Lower bounds from spin-reflection positivity for an acyclic C₁₂H₁₄ hydrocarbon in the Hubbard model

The molecule is C₁₂H₁₄, with the SMILES C=CC=C(C=C)C(=C)C(=C)C=C. Its 12 carbons, numbered in that order, have one π orbital each, and the 11 bonds are 1–2–3–4–5–6, 7–8, 9–10, 11–12, 4–7, 7–9 and 9–11. The Hamiltonian is H = −t Σ hᵢⱼ + U Σ nᵢ↑nᵢ↓, where hᵢⱼ = Σσ (c†ᵢσ cⱼσ + h.c.) hops along a bond. Here t = 1 and U = 2, so energies are in units of t.

E(M) is the lowest energy of this finite lattice model with 12 π electrons and Sᶻ = M, that is, with total spin at least M. We certify these energies and the spin gap.

Bounds are rounded outwards (lower ones down, upper ones up), unless marked ≈. Differences and percentages come from the printed numbers.

Atoms 1, 3, 5, 7, 10 and 11 form one sublattice, against six in the other, and we start from half the difference, M = 0. Exchange particles and holes for the down spins, with a sign on one sublattice. A state becomes a 924×924 matrix W, indexed by the occupations a of six up electrons and b of six down holes. H acts as L(W) = TW + WT + D∘W, where T is the spinless hopping, ∘ multiplies entries, and D(a, b) = 12 − 2a·b. The cross term is minus a Gram matrix.

Replacing a Hermitian W by |W| can't raise that term and changes no other, so some lowest state has W₀ ⪰ 0 (Lieb). If W ≻ 0 and L(W) ⪰ eW, then E(0) tr(W₀W) = tr(W₀L(W)) ≥ e tr(W₀W). This matrix form of Barta's bound needs only 924×924 factorizations for 853,776 amplitudes. The Hückel levels are ±2.223, ±1.718, ±1.288, ±1, ±0.565 and ±0.360. W = 1 has L(W) = 2T, so the lowest six give e ≈ 2×(−7.154) = −14.308. The best determinant found gives −8.45814 and a converged Lanczos vector −9.41626. Errors below are measured from the latter, as shares of the correlation energy between the two, 0.95812.

The matrix exp(−βT) is a projected spin-density-wave state, and multiplying its entries by exp(−gD), a Gutzwiller factor, keeps it positive. With tr W² = 1 and δ = 10⁻⁷ added to the diagonal, the largest e and the Rayleigh quotient bracket E(0) (a dash is below −100):

β | g = 0 | g = 0.05 | g = 0.1 | g = 0.2 | g = 0.3
0.3 | [−11.4, −5.5] | [−11.6, −5.2] | [−11.8, −4.8] | [−12.2, −4.1] | [−12.5, −3.5]
0.5 | [−10.38, −7.3] | [−10.6, −7.1] | [−10.9, −6.8] | [−11.3, −6.0] | [−11.7, −5.3]
0.7 | [−21, −8.2] | [−10.11, −8.1] | [−10.21, −7.9] | [−10.7, −7.3] | [−11.1, −6.6]
1.5 | [–, −8.68] | [−43, −8.95] | [−20, −9.11] | [−9.74, −9.10] | [−10.16, −8.72]
3 | [–, −8.43] | [−63, −8.82] | [−33, −9.10] | [−18.3, −9.323] | [−15.7, −9.13]
10 | [–, −8.3] | [–, −8.71] | [–, −9.01] | [−80, −9.26] | [−79, −9.11]

The best lower bound here, at β = 1.5 and g = 0.2, errs by 34%, and the best upper bound, at β = 3 and g = 0.2, by 9.7%. The latter state's own lower bound is worse than that of W = 1. Lanczos vectors grown from W = 1 needn't be positive, so δ is tuned for their lower bounds.

steps | least eigenvalue of W | δ | E(0) ≥ | error | E(0) ≤ | error
4 | −0.04 | 0.1 | −11.68 | 236% | −7.325 | 218%
8 | −0.01 | 0.1 | −10.19 | 81% | −9.084 | 35%
12 | −0.009 | 0.1 | −11.60 | 228% | −9.393 | 2.4%
16 | −7×10⁻⁴ | 0.01 | −11.31 | 198% | −9.41549 | 0.080%
24 | −2×10⁻⁵ | 10⁻⁴ | −9.84 | 44% | −9.41625 | 0.0010%

After 78 Lanczos steps, W's eigenvalues begin 0.857, 0.269, 0.230, 0.181 and 0.169, and 32 of the 924 are below 10⁻⁷. With δ = 10⁻⁹ it proves −9.41627 ≤ E(0) ≤ −9.41626, in 12 s. Other sectors go the same way.

M | size of W | free electrons | E(M) ≥ | E(M) ≤ | E(M) − E(M − 1)
0 | 924 | −14.308 | −9.4163 | −9.4162 | –
1 | 792 | −13.588 | −8.9399 | −8.9398 | [0.4763, 0.4765]
2 | 495 | −12.458 | −8.2323 | −8.2322 | [0.7075, 0.7077]
3 | 220 | −10.458 | −6.9562 | −6.9561 | [1.2760, 1.2762]
4 | 66 | −7.882 | −5.2689 | −5.2688 | [1.6872, 1.6874]
5 | 12 | −4.446 | −2.9841 | −2.9840 | [2.2847, 2.2849]
6 | 1 | 0.000 | 0.0000 | 0.0000 | [2.9840, 2.9841]

So the ground state is a singlet, and the lowest state of higher spin is 0.4763 to 0.4765 above it, against 0.720 for free electrons.